H in an anisotropic trap, m = 1, odd in z: a moment bootstrap for the energy, and which identities to add

An electron moves at distance r from a charge 1 fixed at the origin, and at distance ρ from the z axis. A harmonic trap centred on the origin has frequency 0.04 along z and 0.1 across. E is the lowest level with angular momentum 1 about the z axis that is odd in z. In atomic units
  H = −∇²/2 + V, with V = −1/r + ρ²/200 + z²/1250.
A large variational calculation gives E ≈ 0.084938 (computed). The task is to prove a lower bound without a basis set.

The configurations are 0 ≤ ρ ≤ r, and V = −1/r + r²/1250 + 21ρ²/5000. The lowest state is unique and has no nodes beyond those that its symmetry forces, so it is χ times a function of r and ρ, where χ = (x + iy)z. As ∇²χ = 0, ∇²(χf) = χΔf, where Δf = ∇²f + 2∇χ·∇f/χ. Then
  |∇r|² = 1, |∇ρ|² = 1, ∇r·∇ρ = ρ/r, Δr = 6/r, Δρ = 3/ρ.

Let ψ be the lowest state, ⟨X⟩ the mean of X with weight |ψ|², and g = ∇ ln(ψ/χ). For any function f, ⟨f(H − E)⟩ = 0, which after integrating by parts reads
  ⟨f|g|²/2 + f(V − E) − Δf/4⟩ = 0.
For any vector field Y, integrating by parts gives
  ⟨Y·g + div Y/2⟩ = 0,
where div includes the weight |χ|², so that div(h∇v) = ∇h·∇v + hΔv. Here Y and ∇f must stay bounded near the charges, have no jumps, and grow at most like a power, so that no boundary term is left. The bootstrap keeps a few of these identities, forgets that they come from a wave function, and allows any probability distribution of the configuration and of g that satisfies them. The bound is the lowest energy of any allowed distribution. An identity that this distribution already satisfies can't improve it alone. One that it violates may not either, if other distributions tie with it. To prove a bound, add the identities with multipliers, so that f and Y become sums, and κ multiplies the virial theorem, ⟨|g|²/2 − V′/2⟩ = 0, where V′ is the derivative of V with respect to a dilation, which multiplies each term by its degree in length. Completing the square in g gives
  ⟨f(V − E) − κV′/2 − Δf/4 + div Y/2 − |Y|²/(2(f + κ))⟩ ≤ 0, provided that f ≥ 0 and f + κ ≥ 0.
So if the function in these brackets is nowhere negative with E₀ in place of E, then (E − E₀)⟨f⟩ ≥ 0, and E ≥ E₀. “Proved” means that this was verified rigorously for all configurations by Bernstein subdivision. Proved bounds are rounded down, and the gaps and their percentages come from the bounds and E as printed. Limits are for ε → 0⁺, and a vanishing probability can still add to a mean that is large there. The distributions are rounded, so they meet even the kept identities only to within about 3% of their terms.

Each round scans a list of 17 simple identities for single additions, taking each f with its matching Y. It also looks for groups, by adding all the identities up to some degree and, if they gain, dropping the least useful in turn. It sets aside additions that gain too little, are numerically doubtful, or would bring more than 6 new identities or 17 in all. Of the rest it keeps the one with the largest estimate of ln(old gap/new gap)/(n + 1), even if another has a better bound. Here n is the number of identities added, and the gap is to the computed E. Any other additions shown are picked afterwards, and only if their bounds are worse and don't nearly tie. The tests on the distributions also come afterwards, and play no part in the choice.

Start with (1) and (2):
  (1) f = 1: ⟨|g|²⟩/2 − ⟨1/r⟩ + ⟨r²⟩/1250 + 21⟨ρ²⟩/5000 − E = 0.
  (2) Y = ∇r: ⟨∇r·g⟩ + 3⟨1/r⟩ = 0.
With f = 1 and Y = 0.5∇r, E ≥ −0.015 is proved, which leaves a gap of 0.10 to the computed E.

Round 1. Some of the candidate identities:
  (3) The virial theorem, from ⟨[H, G]⟩ = 0 for the generator G of dilations: ⟨|g|²⟩/2 − ⟨1/r⟩/2 − ⟨r²⟩/1250 − 21⟨ρ²⟩/5000 = 0.
  (4) Y = ρ∇ρ: ⟨ρ∇ρ·g⟩ + 2 = 0.
  (5) f = r: ⟨r|g|²⟩/2 − 3⟨1/r⟩/2 − 1 + ⟨r³⟩/1250 + 21⟨rρ²⟩/5000 − E⟨r⟩ = 0.
  (6) Y = r∇r: ⟨r∇r·g⟩ + 7/2 = 0.
Adding identities to those kept so far would give (computed):
  (3): no gain (meaning under about 1% of what is left to gain)
  (4): E ≥ 0.063
  (5) and (6): E ≥ −0.002
Keep (4). With f = 1 and Y = 0.47∇r + 0.0382ρ∇ρ, E ≥ 0.062 is proved, which leaves a gap of 0.023.
The allowed distribution with the lowest energy is about this one (computed), which no wave function has:
  probability 0.67 at r = 4.56, ρ = 4.56 (perpendicular to the axis), with g = −0.47∇r − 0.174∇ρ
  probability 0.33 at r = 6.5, ρ = 0 (along the axis), with g = −0.47∇r

Round 2. Some of the candidate identities, tested on this distribution with E = 0.062:
  (6) as above.
    Here the left side is −2.98 + 3.50 ≈ 0.52.
Adding identities to those kept so far would give (computed):
  (6): E ≥ 0.0735
Keep (6). With f = 1 and Y = (0.337 + 0.027r)∇r + 0.041ρ∇ρ, E ≥ 0.0732 is proved, which leaves a gap of 0.012.
The allowed distribution with the lowest energy is about this one (computed), which no wave function has:
  probability 0.77 at r = 4.2, ρ = 4.2 (perpendicular to the axis), with g = −0.45∇r − 0.172∇ρ
  probability 0.23 at r = 10.5, ρ = 0 (along the axis), with g = −0.621∇r

Round 3. Some of the candidate identities, tested on this distribution with E = 0.0732:
  (5) as above.
    Here the left side is 1.09 − 0.31 − 1.00 + 0.26 + 0.24 − 0.41 ≈ −0.13.
  (7) f = ρ²: ⟨ρ²|g|²⟩/2 − 2 − ⟨ρ²/r⟩ + ⟨r²ρ²⟩/1250 + 21⟨ρ⁴⟩/5000 − E⟨ρ²⟩ = 0.
    Here the left side is 2.63 − 2.00 − 3.23 + 0.19 + 1.01 − 0.99 ≈ −2.39.
  (8) Y = ρ²∇r: ⟨ρ²∇r·g⟩ + 4⟨ρ²/r⟩ = 0.
    Here the left side is −8.4 + 12.9 ≈ 4.5.
  (9) f = r³: ⟨r³|g|²⟩/2 − 6⟨r⟩ − ⟨r²⟩ + ⟨r⁵⟩/1250 + 21⟨r³ρ²⟩/5000 − E⟨r³⟩ = 0.
    Here the left side is 62.4 − 33.9 − 38.9 + 24.3 + 4.2 − 23.7 ≈ −5.6.
  (10) Y = r³∇r: ⟨r³∇r·g⟩ + 9⟨r²⟩/2 = 0.
    Here the left side is −201 + 175 ≈ −26.
  (3) as above.
    Here the left side is 0.193 − 0.103 − 0.031 − 0.057 ≈ 0.002.
Adding identities to those kept so far would give (computed):
  (5): no gain
  (7) and (8): E ≥ 0.0810
  (9) and (10): E ≥ 0.0736
  (3): no gain
Keep (7) and (8). Leaving one of them out would give, for example (computed):
  (7) alone: no gain
With f = 1 + 0.0055ρ² and Y = (0.3334 + 0.021r + 0.006ρ²)∇r + 0.0476ρ∇ρ, E ≥ 0.0809 is proved, which leaves a gap of 0.0040.
The allowed distribution with the lowest energy is about this one (computed), which no wave function has:
  probability 0.42 at r = 5.34, ρ = 5.34 (perpendicular to the axis), with g = −0.533∇r − 0.22∇ρ
  probability 0.39 at r = 6, ρ = 0 (along the axis), with g = −0.459∇r
  probability 0.19 at r = 6.4, ρ = 3.5 (at 33° to the axis), with g = −0.507∇r − 0.156∇ρ
  probability 0.03ε at r = ε, ρ = 0 (at the origin, along the axis), with g = −0.333∇r

Round 4. Some of the candidate identities, tested on this distribution with E = 0.0809:
  (3) as above.
    Here the left side is 0.195 − 0.102 − 0.027 − 0.060 ≈ 0.006.
  (11) Y = rρ∇ρ: ⟨rρ∇ρ·g⟩ + 2⟨r⟩ + ⟨ρ²/r⟩/2 = 0.
    Here the left side is −10.9 + 11.6 + 1.3 ≈ 2.0.
Adding identities to those kept so far would give (computed):
  (3): E ≥ 0.0812
  (11): E ≥ 0.0844
Keep (11). With f = 1 + 0.00192ρ² and Y = (0.3334 + 0.0264r + 0.00204ρ²)∇r + (0.03103ρ + 0.0022rρ)∇ρ, E ≥ 0.08435 is proved, which leaves a gap of 0.00059.
The allowed distribution with the lowest energy is about this one (computed), which no wave function has:
  probability 0.46 at r = 5.73, ρ = 4.06 (at 45° to the axis), with g = −0.502∇r − 0.172∇ρ
  probability 0.24 at r = 4.8, ρ = 0 (along the axis), with g = −0.46∇r
  probability 0.21 at r = 4.26, ρ = 4.26 (perpendicular to the axis), with g = −0.467∇r − 0.166∇ρ
  probability 0.09 at r = 9.9, ρ = 6.6 (at 42° to the axis), with g = −0.631∇r − 0.322∇ρ
  probability 0.014ε at r = ε, ρ = 0 (at the origin, along the axis), with g = −0.333∇r

Round 5. Some of the candidate identities, tested on this distribution with E = 0.08435:
  (5) as above.
    Here the left side is 1.18 − 0.30 − 1.00 + 0.17 + 0.41 − 0.47 ≈ −0.01.
  (12) Y = r²∇r: ⟨r²∇r·g⟩ + 4⟨r⟩ = 0.
    Here the left side is −21.8 + 22.3 ≈ 0.5.
  (3) as above.
    Here the left side is 0.195 − 0.101 − 0.027 − 0.064 ≈ 0.003.
Adding identities to those kept so far would give (computed):
  (5): no gain
  (3), (5) and (12): E ≥ 0.08475
  (3): E ≥ 0.08438
Keep (3), (5) and (12). Leaving one of them out would give, for example (computed):
  (3) and (5) alone: E ≥ 0.08438
  (5) and (12) alone: E ≥ 0.08445
With f = 1 + 0.113r + 0.00072ρ², Y = (0.4153 + 0.0638r + 0.0034r² + 0.00096ρ²)∇r + (0.0189ρ + 0.0085rρ)∇ρ and κ = 0.12, E ≥ 0.084748 is proved, which leaves a gap of 0.00019.
The allowed distribution with the lowest energy is about this one (computed), which no wave function has:
  probability 0.363 at r = 7.6, ρ = 5.2 (at 43° to the axis), with g = −0.562∇r − 0.217∇ρ
  probability 0.27 at r = 3.55, ρ = 3.55 (perpendicular to the axis), with g = −0.455∇r − 0.11∇ρ
  probability 0.16 at r = 5.7, ρ = 0 (along the axis), with g = −0.504∇r
  probability 0.13 at r = 3.5, ρ = 0 (along the axis), with g = −0.449∇r
  probability 0.077 at r = 5.7, ρ = 5.7 (perpendicular to the axis), with g = −0.515∇r − 0.215∇ρ

Round 6. Some of the candidate identities, tested on this distribution with E = 0.084748:
  (13) f = r²: ⟨r²|g|²⟩/2 − 7/2 − ⟨r⟩ + ⟨r⁴⟩/1250 + 21⟨r²ρ²⟩/5000 − E⟨r²⟩ = 0.
    Here the left side is 7.58 − 3.50 − 5.52 + 1.22 + 2.90 − 2.85 ≈ −0.17.
  (9) as above.
    Here the left side is 52.3 − 33.1 − 33.7 + 8.7 + 20.7 − 18.7 ≈ −3.8.
  (10) as above.
    Here the left side is −148 + 151 ≈ 3.
  (14) Y = ρ³∇ρ: ⟨ρ³∇ρ·g⟩ + 3⟨ρ²⟩ = 0.
    Here the left side is −47.9 + 47.2 ≈ −0.7.
Adding identities to those kept so far would give (computed):
  (13): no gain
  (9) and (10): E ≥ 0.084809
  (14): E ≥ 0.084769
Keep (9) and (10). Leaving one of them out would give, for example (computed):
  (9) alone: no gain
With f = 1 + 0.1343r + 0.00009ρ² + 0.00006r³, Y = (0.42397 + 0.07774r + 0.0028r² + 0.00011ρ² + 0.00012r³)∇r + (0.012605ρ + 0.0104rρ)∇ρ and κ = 0.14, E ≥ 0.084806 is proved, which leaves a gap of 0.00013.
The allowed distribution with the lowest energy is about this one (computed), which no wave function has:
  probability 0.376 at r = 4.4, ρ = 4.4 (perpendicular to the axis), with g = −0.479∇r − 0.148∇ρ
  probability 0.3 at r = 4.9, ρ = 0 (along the axis), with g = −0.491∇r
  probability 0.29 at r = 8.1, ρ = 5.4 (at 42° to the axis), with g = −0.577∇r − 0.231∇ρ
  probability 0.034 at r = 1.7, ρ = 0 (along the axis), with g = −0.413∇r

Round 7. Some of the candidate identities, tested on this distribution with E = 0.084806:
  (13) as above.
    Here the left side is 7.67 − 3.50 − 5.53 + 1.25 + 2.92 − 2.85 ≈ −0.04.
  (15) Y = r²ρ∇ρ: ⟨r²ρ∇ρ·g⟩ + 2⟨r²⟩ + ⟨ρ²⟩ = 0.
    Here the left side is −83.3 + 67.2 + 15.7 ≈ −0.4.
  (14) as above.
    Here the left side is −48.2 + 47.2 ≈ −1.0.
Adding identities to those kept so far would give (computed):
  (13): E ≥ 0.084818
  (15): E ≥ 0.084818
  (14): E ≥ 0.084844
Keep (14). With f = 1 + 0.112r − 0.00074ρ² + 0.000044r³, Y = (0.40792 + 0.06455r + 0.0027r² + 0.00096ρ² + 0.000086r³)∇r + (0.021635ρ + 0.00789rρ − 0.0001ρ³)∇ρ and κ = 0.11, E ≥ 0.084841 is proved, which leaves a gap of 0.000097.
The allowed distribution with the lowest energy is about this one (computed), which no wave function has:
  probability 0.46 at r = 4.38, ρ = 3.93 (at 64° to the axis), with g = −0.48∇r − 0.13∇ρ
  probability 0.27 at r = 8.04, ρ = 5.65 (at 45° to the axis), with g = −0.586∇r − 0.23∇ρ
  probability 0.22 at r = 5.4, ρ = 0 (along the axis), with g = −0.493∇r
  probability 0.047 at r = 2, ρ = 0 (along the axis), with g = −0.411∇r
  probability 0.003 at r = 13, ρ = 0 (along the axis), with g = −0.711∇r

Round 8. Some of the candidate identities, tested on this distribution with E = 0.084841:
  (16) f = rρ²: ⟨rρ²|g|²⟩/2 − 2⟨r⟩ − 5⟨ρ²/r⟩/2 − ⟨ρ²⟩ + ⟨r³ρ²⟩/1250 + 21⟨rρ⁴⟩/5000 − E⟨rρ²⟩ = 0.
    Here the left side is 25.9 − 11.0 − 6.7 − 15.7 + 4.1 + 11.3 − 8.5 ≈ −0.6.
  (13) as above.
    Here the left side is 7.62 − 3.50 − 5.51 + 1.26 + 2.91 − 2.83 ≈ −0.05.
  (15) as above.
    Here the left side is −82.7 + 66.8 + 15.7 ≈ −0.2.
Adding identities to those kept so far would give (computed):
  (13): E ≥ 0.084849
  (15) and (16): E ≥ 0.084863
Keep (15) and (16). Leaving one of them out would give, for example (computed):
  (16) alone: E ≥ 0.084856
  (15) alone: E ≥ 0.084849
With f = 1 + 0.099r + 0.000117ρ² + 0.000041r³ − 0.00004rρ², Y = (0.39976 + 0.06045r + 0.00236r² + 0.00115ρ² + 0.000078r³)∇r + (0.022057ρ + 0.00757rρ − 0.00003r²ρ − 0.00007ρ³)∇ρ and κ = 0.1, E ≥ 0.08486 is proved, which leaves a gap of 0.000078.

With 15 identities, the gap is 0.078% of the first one.